Two-sided bounds for a Dirac particle in the Hulthén potential

In the continuum in three dimensions (ħ = c = 1, unit mass), the radial Dirac equations are G′ + κG/r = (1 + E − V)F and F′ − κF/r = (1 − E + V)G, with V = −0.16/(e^(0.2r) − 1). The less singular solution is taken at r = 0. Bound the lowest level above −1 for κ = −1 (1s1/2), κ = −2 (2p3/2) and κ = 1 (2p1/2). Errors are relative to the binding energy 1 − E.

Bounds are rounded outwards (lower ones down, upper ones up). Errors come from the printed numbers.

Eliminating F shows that Q = ∫[(G′ + κG/r)²/(1 + E − V) + (1 − E + V)G²] dr vanishes on an eigenfunction. Its denominator is positive for E > −1, as V ≤ 0. Completing the square with any guess y(r) for −F/G gives Q ≥ ∫(1 + y²)(L − E)G² dr, where L = V + (1 − y² + y′ − 2κy/r)/(1 + y²). So E ≥ inf L. Since Q falls as E rises, any G with Q < 0 at a trial energy under 1 puts a level below it (Talman's minimax). Averages are taken in G². From a simple start, and with coefficients from convex optimization, each step adds the term that does best and can be rounded and proved in interval arithmetic, with near ties going to the shorter formula. A few of the others, picked by rank, are compared with it, using unrounded and uncertified optima. The tables give L at a few radii, the lower bound's error, and the time to round and prove it. Errors are measured from the middle of a validated node count's interval.

Take κ = −1 (1s1/2). As V ≥ −0.8/r, E ≥ √(1 − 0.8²) ≥ 0.600 (24%).
1. With y = 0.5, L = V + (0.75 + 1/r)/1.25 ≥ 0.6, tightest at r = ∞.
2. Adding 1/(5 + r) removes 92% of the error. That gain would be 99% as large with e^(−0.2r) and 23% with r/√(0.04 + r²). With y = 0.444 + 0.31/(5 + r), y′ + 2y/r = 0.888/r + 0.31(10 + r)/(r(5 + r)²) and L ≥ 0.6702, tightest at r ≈ 0.63 and ∞.
3. Adding r e^(−0.2r) removes 98% of the error. That gain would be 93% as large with e^(−0.5r) and 37% with r/(0.04 + r²). With y = 0.439 + 0.3057/(5 + r) + 0.00971r e^(−0.2r), y′ + 2y/r = 0.878/r + 0.3057(10 + r)/(r(5 + r)²) + 0.001942(15 − r)e^(−0.2r) and L ≥ 0.676238, tightest at r ≈ 0.40 and 2.0.
4. Adding r e^(−2r) removes 33% of the error. That gain would be 86% as large with r/√(0.25 + r²) and 30% with r/(2 + r). With y = 0.4394 + 0.303/(5 + r) + 0.00967r e^(−0.2r) + 0.00042r e^(−2r), y′ + 2y/r = 0.8788/r + 0.303(10 + r)/(r(5 + r)²) + 0.001934(15 − r)e^(−0.2r) + 0.00042(3 − 2r)e^(−2r) and L ≥ 0.676269, tightest at r ≈ 0.46 and 1.9.
A node count gives 0.67633087 < E < 0.67633088.
step | L(0.1) | L(0.51) | L(1.2) | L(2.3) | L(4) | error | time
1 | 0.680 | 0.679 | 0.677 | 0.674 | 0.669 | 24% | 20 ms
2 | 0.7097 | 0.6706 | 0.6731 | 0.6807 | 0.6885 | 1.9% | 0.1 s
3 | 0.676902 | 0.676249 | 0.676286 | 0.676252 | 0.677014 | 0.029% | 0.2 s
4 | 0.676350 | 0.676272 | 0.676293 | 0.676285 | 0.677008 | 0.019% | 0.4 s
G = r e^(−1.1r) has ⟨V⟩ ≈ −0.80363 and ⟨1.1²/(1.707 − V)⟩ ≈ 0.50958, whose sum is below −0.293, so E ≤ 0.707 (9.5%). G = r^0.6 e^(−0.793r) has ⟨V⟩ ≈ −0.981019348 and ⟨(0.4/r + 0.793)²/(1.676333 − V)⟩ ≈ 0.657351248, whose sum is below −0.323667, so E ≤ 0.676333 (0.00066%). The Schrödinger equation gives about 0.7550, rest mass included, which these bounds exclude even without the node count.

Take κ = −2 (2p3/2). As V ≥ −0.8/r, E ≥ √(1 − (0.8/2)²) ≥ 0.9165 (330%).
1. With y = 0.22 − 0.139r/(20 + r), y′ + 4y/r = 0.88/r − 0.556(25 + r)/(20 + r)² and L ≥ 0.97959, tightest at r ≈ 4.6.
2. Adding r e^(−0.1r) removes 99% of the error. That gain would be 97% as large with r/(100 + r²). With y = 0.2089 − 0.1395r/(20 + r) + 0.003305r e^(−0.1r), y′ + 4y/r = 0.8356/r − 0.558(25 + r)/(20 + r)² + 0.0003305(50 − r)e^(−0.1r) and L ≥ 0.980567, tightest at r ≈ 3.3 and 9.3.
3. Adding r e^(−0.05r) removes 84% of the error. That gain would be 98% as large with r/√(400 + r²). With y = 0.208713 − 0.123r/(20 + r) + 0.003665r e^(−0.1r) − 0.0010787r e^(−0.05r), y′ + 4y/r = 0.834852/r − 0.492(25 + r)/(20 + r)² + 0.0003665(50 − r)e^(−0.1r) + 0.000053935(r − 100)e^(−0.05r) and L ≥ 0.9805786, tightest at r ≈ 4.2 and 11.
A node count gives 0.98058081 < E < 0.98058082.
step | L(2) | L(3.5) | L(6.2) | L(10) | L(20) | error | time
1 | 0.98435 | 0.97999 | 0.97991 | 0.98084 | 0.98045 | 5.1% | 90 ms
2 | 0.980595 | 0.980567 | 0.980573 | 0.980568 | 0.980931 | 0.071% | 0.2 s
3 | 0.9805816 | 0.9805789 | 0.9805796 | 0.9805790 | 0.9806654 | 0.011% | 0.5 s
G = r² e^(−0.39r) has ⟨V⟩ ≈ −0.0923831 and ⟨0.39²/(1.98109 − V)⟩ ≈ 0.0734638, whose sum is below −0.01891, so E ≤ 0.98109 (2.6%). G = r^1.72 e^(−0.332r) has ⟨V⟩ ≈ −0.09141145 and ⟨(0.28/r + 0.332)²/(1.98064 − V)⟩ ≈ 0.07205130, whose sum is below −0.01936, so E ≤ 0.98064 (0.30%).

Take κ = 1 (2p1/2).
1. With y = 0.16 − 1.08/(0.5 + r), y′ − 2y/r = −0.32/r + 4.32(1 + 3r)/(r(1 + 2r)²) and L ≥ 0.9451, tightest at r ≈ 2.8.
2. Adding r/√(4 + r²) removes 74% of the error. That gain would be 99% as large with e^(−0.5r). With y = −0.24 − 0.88/(0.5 + r) + 0.383r/√(4 + r²), y′ − 2y/r = 0.48/r + 3.52(1 + 3r)/(r(1 + 2r)²) − 0.766(2 + r²)/(4 + r²)^(3/2) and L ≥ 0.9584, tightest at r ≈ 0.71 and 4.0.
3. Adding r/(100 + r²) removes 78% of the error. That gain would be 99% as large with r e^(−0.1r). With y = −0.16 − 0.92/(0.5 + r) + 0.26r/√(4 + r²) + 1.16r/(100 + r²), y′ − 2y/r = 0.32/r + 3.68(1 + 3r)/(r(1 + 2r)²) − 0.52(2 + r²)/(4 + r²)^(3/2) − 1.16(100 + 3r²)/(100 + r²)² and L ≥ 0.96201, tightest at r ≈ 1.2 and 3.8.
A node count gives 0.963011 < E < 0.963012.
step | L(0.5) | L(2.1) | L(4.2) | L(7.3) | L(10) | error | time
1 | 1.1398 | 0.9493 | 0.9505 | 0.9625 | 0.9668 | 48% | 0.1 s
2 | 0.9645 | 0.9671 | 0.9585 | 0.9645 | 0.9687 | 12% | 0.2 s
3 | 0.98673 | 0.96291 | 0.96204 | 0.96216 | 0.96273 | 2.7% | 0.3 s
G = r² e^(−0.51r) has ⟨V⟩ ≈ −0.136741 and ⟨(3/r − 0.51)²/(1.97 − V)⟩ ≈ 0.106694, whose sum is below −0.03, so E ≤ 0.97 (19%). G = r^1.09 e^(−0.324r) has ⟨V⟩ ≈ −0.1704735 and ⟨(2.09/r − 0.324)²/(1.96346 − V)⟩ ≈ 0.1339308, whose sum is below −0.03654, so E ≤ 0.96346 (1.2%).

Without the node counts, the best bounds above put E(−2) − E(−1) between 0.30424 and 0.30438, and E(1) − E(−2) between −0.0187 and −0.0171, which fixes the sign of this spin–orbit splitting.